A moment hierarchy for Fe₈Ni₈ as a ring of 4 linked cubanes

Sites 1, 4, 5, 8, 9, 12, 13, 16 are Fe³⁺ (s = 5/2); sites 2, 3, 6, 7, 10, 11, 14, 15 are Ni²⁺ (s = 1). H = Σ J Sᵢ·Sⱼ over 28 bonds (model values, cm⁻¹):
J = 40 on 1–4, 5–8, 9–12, 13–16
J = 30 on 1–2, 1–3, 1–16, 2–4, 3–4, 4–5, 5–6, 5–7, 6–8, 7–8, 8–9, 9–10, 9–11, 10–12, 11–12, 12–13, 13–14, 13–15, 14–16, 15–16
J = 20 on 2–3, 6–7, 10–11, 14–15
It has 1.1×10¹⁰ states and 128 site symmetries. Enclose its ground-state energy E₀.

Bounds are rounded outwards (lower ones down, upper ones up). Gaps and percentages come from the printed bounds.

Luttinger–Tisza. As a matrix, J + diag(μ) ⪰ 0 for μ = 70 on {1,4,5,8,9,12,13,16} and 25 on {2,3,6,7,10,11,14,15}. Then H + ½Σ μSᵢ² is a sum of squares, and E₀ ≥ −½Σ μ s(s+1) = −½(8×70×8.75 + 8×25×2) ≥ −2650.0. With s² instead, unentangled states have ⟨H⟩ ≥ −1850.0.

Or split H into solvable pieces and their symmetry images, and add up the minima. S(A) sums the spins on the sites A:
  15 S(1,2,3,4)² ≥ 0; likewise S(5,6,7,8)², S(9,10,11,12)² and S(13,14,15,16)²
  5 S₁·S(4,16) ≥ −5×(5/2)×(5 + 1) = −75 [8 images]
  20 S₁·S₁₆ ≥ −20×(5/2)×(5/2 + 1) = −175; likewise S₄·S₅, S₈·S₉ and S₁₂·S₁₃
  −10 S₂·S₃ ≥ −10×1×1 = −10; likewise S₆·S₇, S₁₀·S₁₁ and S₁₄·S₁₅
Pairs in several pieces get their full J: 30 + 2×5 = 40 on 1–4; 20 + 2×5 = 30 on 1–16; 30 − 10 = 20 on 2–3 (and pairs equivalent by symmetry). Subtract the squares' s(s+1) terms, 120×8.75 + 120×2 = 1290. So E₀ ≥ −8×75 − 4×175 − 4×10 − 1290 = −2630. Luttinger–Tisza's optimum would make −10 S₂·S₃ ≈ −20, below its minimum.

Matrix-product states of spin 0 keeping 10, 30, 100 and 115 multiplets (4 s) certify E₀ ≤ −2187.8, −2199.0, −2199.2 and −2199.2. From below, minimize ⟨H⟩ over moments that obey ⟨O†O⟩ ≥ 0 for O in a growing span of operators, and two commutator conditions that any ground state meets. Quadratics are Sᵢ·Sⱼ, Sᵢ×Sⱼ and the symmetric traceless tensors SᵢᵃSⱼᵇ (also with i = j). Gaps are relative to the best trial energy, −2199.2:
  the identity and the 16 spins, which is Luttinger–Tisza with the best μ (13 moments, <0.1 s): E₀ ≥ −2650.0, gap 20%
  + quadratics on the 28 bonds (124 moments, 0.1 s): E₀ ≥ −2247.8, gap 2.2%
  + quadratics on 52 pairs within distance 2 (256 moments, 0.3 s): E₀ ≥ −2239.9, gap 1.9%
  + quadratics on all 120 pairs (399 moments, 1 s): E₀ ≥ −2234.7, gap 1.6%
  + ⟨[H, Sᵢ·Sⱼ×Sₖ]⟩ = 0 (399 moments, 0.8 s): E₀ ≥ −2234.2, gap 1.6%
  + ⟨[O†, [H, O]]⟩ ≥ 0 (399 moments, 2 s): E₀ ≥ −2230.7, gap 1.4%
  + Sᵢ(Sⱼ·Sₖ) and Sᵢ·Sⱼ×Sₖ on connected sites (1135 moments, 4 s): E₀ ≥ −2212.2, gap 0.59%
So −138.27 ≤ E₀/16 ≤ −137.45. Entanglement gains at least −1850 + 2199.2 = 349.2 cm⁻¹, and the enclosure's width, 13, is 3.7% of that.

The quadratics gain 415.3 in reaching −2234.7. That bound falls to −2262.5 (7% of the gain lost) without Sᵢ·Sⱼ, falls to −2563.2 (79% of the gain lost) without Sᵢ×Sⱼ and barely changes without the tensors.

Uncertified mean ⟨Sᵢ·Sⱼ⟩ in the last relaxation (trial state in brackets), for 80 of the 120 pairs:
  distance 1: −1.13 (0.00) on 16 pairs like 1–2, −5.72 (−7.51) on 4 pairs like 1–4, −6.93 (−6.98) on 4 pairs like 1–16, 0.94 (−2.00) on 4 pairs like 2–3
  distance 2: 4.41 (5.71) on 8 pairs like 1–5, 0.86 (0.00) on 16 pairs like 1–14
  distance 3: −0.33 (0.00) on 16 pairs like 1–6
  distance 4: 3.55 (5.23) on 4 pairs like 1–9
  distance 5: −0.40 (0.00) on 8 pairs like 2–10
The pieces' gap of 20% arises as the trial state's unrounded correlations give 15 S(1,2,3,4)² ≈ 37 against 0, 5 S₁·S(4,16) ≈ −72.4 against −75, 20 S₁·S₁₆ ≈ −140 against −175 and −10 S₂·S₃ ≈ 20 against −10.

With ⟨H⟩ at most the trial energy, quadratics and commutators certify that in any ground state ⟨Sᵢ·Sⱼ⟩, averaged over the 16 pairs like 1–2, is in [−1.48, 0.01], which leaves its sign open. Likewise S(S+1) ≤ 12.9, so the total spin is at most 3.